Glauber dynamics of the Ising model with mixed couplings on the sawtooth chain

Every site of the sawtooth chain (each base site has 2 base bonds and 2 slanted bonds; each tip site has 2 slanted bonds) has a spin + or −. A configuration's weight has a factor 6 per base bond with equal spins and 4/5 per slanted bond with equal spins. At rate 1 each site is redrawn given the rest. Bound the generator's least nonzero decay rate Δ, for all large periodic systems whose length is a multiple of 6 cells.

All bounds and ranges are rounded outwards (lower limits down, upper ones up). The percentage width comes from the printed bounds.

Dobrushin's bound. A one-site difference between two coupled copies heals at rate 1. It spreads to a neighbour no faster than its influence, the total variation by which it changes that neighbour's law. So Δ ≥ 1 − Σ influence. Throughout, outside neighbours are treated as independent, even if shared or adjacent, which only adds cases. A site's law, as one neighbour (the partner) changes, with one row for each value of its odds:
other neighbours | odds +:− without the partner | P(+) if the partner is +, − | influence (decimals rounded up)
base site, base bond (largest only):
base +, slanted ++ | 96:25 | 576/601, 16/41 | 0.5682
base +, slanted +− | 6:1 | 36/37, 1/2 | 35/74
base +, slanted −− | 75:8 | 225/229, 25/41 | 3500/9389
base −, slanted +− | 1:6 | 1/2, 1/37 | 35/74
base −, slanted −− | 25:96 | 25/41, 25/601 | 0.5682
base site, slanted bond (largest only):
base ++, slanted + | 144:5 | 576/601, 36/37 | 324/22237
base ++, slanted − | 45:1 | 36/37, 225/229 | 81/8473
base +−, slanted + | 4:5 | 16/41, 1/2 | 9/82
base +−, slanted − | 5:4 | 1/2, 25/41 | 9/82
base −−, slanted − | 5:144 | 1/37, 25/601 | 324/22237
tip site, slanted bond:
slanted + | 4:5 | 16/41, 1/2 | 9/82
slanted − | 5:4 | 1/2, 25/41 | 9/82
With the largest influences rounded up, weighting base and tip sites 5:1 multiplies each term by the neighbour's weight over the site's, and 1 − max(2·0.5682 + (2/5)·9/82, 10·9/82) is about −0.18, so it fails.

Pairs. Minus the generator is a sum H of projectors hₓ = 1 − (conditional average over site x), which commute unless adjacent, so H² ≥ H + Σ{h,h′} over bonds. Also {h,h′} ≥ −c(th + h′/t) for any t > 0, with c the two sites' maximal correlation given the rest. The largest distinct values:
bond | their odds without each other | joint weights | c²
base | 96:25, 96:25 | [[9216,400], [400,625]] | 0.3228
slanted | 4:5, 4:5 | [[16,25], [25,25]] | 225²/(41·50·41·50) = 81/6724
So the largest c on each bond equals the largest influence, and this gains nothing on Dobrushin.

The coefficient of h may depend on the other sites, which h leaves alone. An exact check shows {h,h′} + ah + a′h′ ≥ 0 with these a, listed by the site's odds without its partner, for partner +, −:
base site, base bond: 96:25 → 0.5655, 0.5744; 6:1 → 0.4727, 0.4736; 75:8 → 0.3739, 0.3728; 8:75 → 0.3728, 0.3739; 25:96 → 0.5744, 0.5655; 1:6 → 0.4736, 0.4727
base site, slanted bond: 144:5 → −0.0677, 0.1209; 45:1 → −0.0707, 0.1239; 4:5 → 0.0243, 0.0243; 5:4 → 0.0243, 0.0243; 1:45 → 0.1239, −0.0707; 5:144 → 0.1209, −0.0677
tip site, slanted bond: 4:5 → 0.4978, 0.4978; 5:4 → 0.4978, 0.4978
Over its bonds, a site's a add up, for example, to 2·0.5655 − 2·0.0677 = 0.9956 amid base ++, slanted ++ (base); 2·0.4727 + 0.1209 − 0.0707 = 0.9956 amid base ++, slanted +− (base); 0.5744 + 0.3728 + 2·0.0243 = 0.9958 amid base +−, slanted ++ (base); 0.4736 + 0.4736 + 0.0243 + 0.0243 = 0.9958 amid base +−, slanted +− (base); 0.3728 + 0.5744 + 2·0.0243 = 0.9958 amid base +−, slanted −− (base); 2·0.4727 − 0.0707 + 0.1209 = 0.9956 amid base −−, slanted +− (base); 2·0.5655 − 2·0.0677 = 0.9956 amid base −−, slanted −− (base). The largest possible sum is 0.9958, so Δ ≥ 0.0042.

Clusters. A semidefinite program shares the products in H² among the bonds and the connected sets of k sites, so that each set's Σb{h,h′} + Σah is ≥ 0 for every boundary. Then Δ ≥ 1 − Σa, summed over the sets that contain a site.
k | shapes | boundary cases | Δ ≥ (each a constant) | Δ ≥ (each a depends on the neighbours) | unknowns in the latter | seconds
2 | 2 | 33 | fails (≈ −0.18) | 0.00449 | 28 | 0.02
3 | 4 | 163 | fails (≈ −0.067) | 0.0334 | 122 | 0.3
4 | 5 | 448 | fails (≈ −0.019) | 0.0376 | 230 | 3
Without the positive products of non-neighbours, k = 4 gives 0.0335.

Upper bound. Δ ≤ ⟨H²⟩/⟨H⟩ for any test function. Take Σεₓuₓ, with u = 1, −1 on +, − and ε changing sign across slanted bonds only, of size 4:1 on base and tip sites. With dₓ = hₓuₓ, the ratio is 1 + 2Σ_bonds Re(ε*ε′)⟨dd′⟩/Σ_sites |ε|²⟨d²⟩. Each average lies between its extremes over all boundary conditions of a surrounding patch:
patch | ⟨d²⟩ base | ⟨d²⟩ tip | ⟨dd′⟩ base | ⟨dd′⟩ slanted | Δ ≤
7 sites (0.01 s) | 0.2 to 0.484 | 0.955 to 0.964 | −0.222 to −0.092 | 0.0219 to 0.0531 | 0.622
10 sites (0.02 s) | 0.238 to 0.406 | 0.956 to 0.962 | −0.186 to −0.109 | 0.0261 to 0.0446 | 0.477
14 sites (0.03 s) | 0.271 to 0.357 | 0.957 to 0.96 | −0.164 to −0.124 | 0.0297 to 0.0392 | 0.335
20 sites (0.7 s) | 0.295 to 0.328 | 0.9581 to 0.959 | −0.151 to −0.135 | 0.0324 to 0.036 | 0.221
Per cell, the last is 1 + (−32·0.135 − 16·0.0324)/(16·0.328 + 0.959). So 0.0376 ≤ Δ ≤ 0.221, a width of 83% of the upper bound.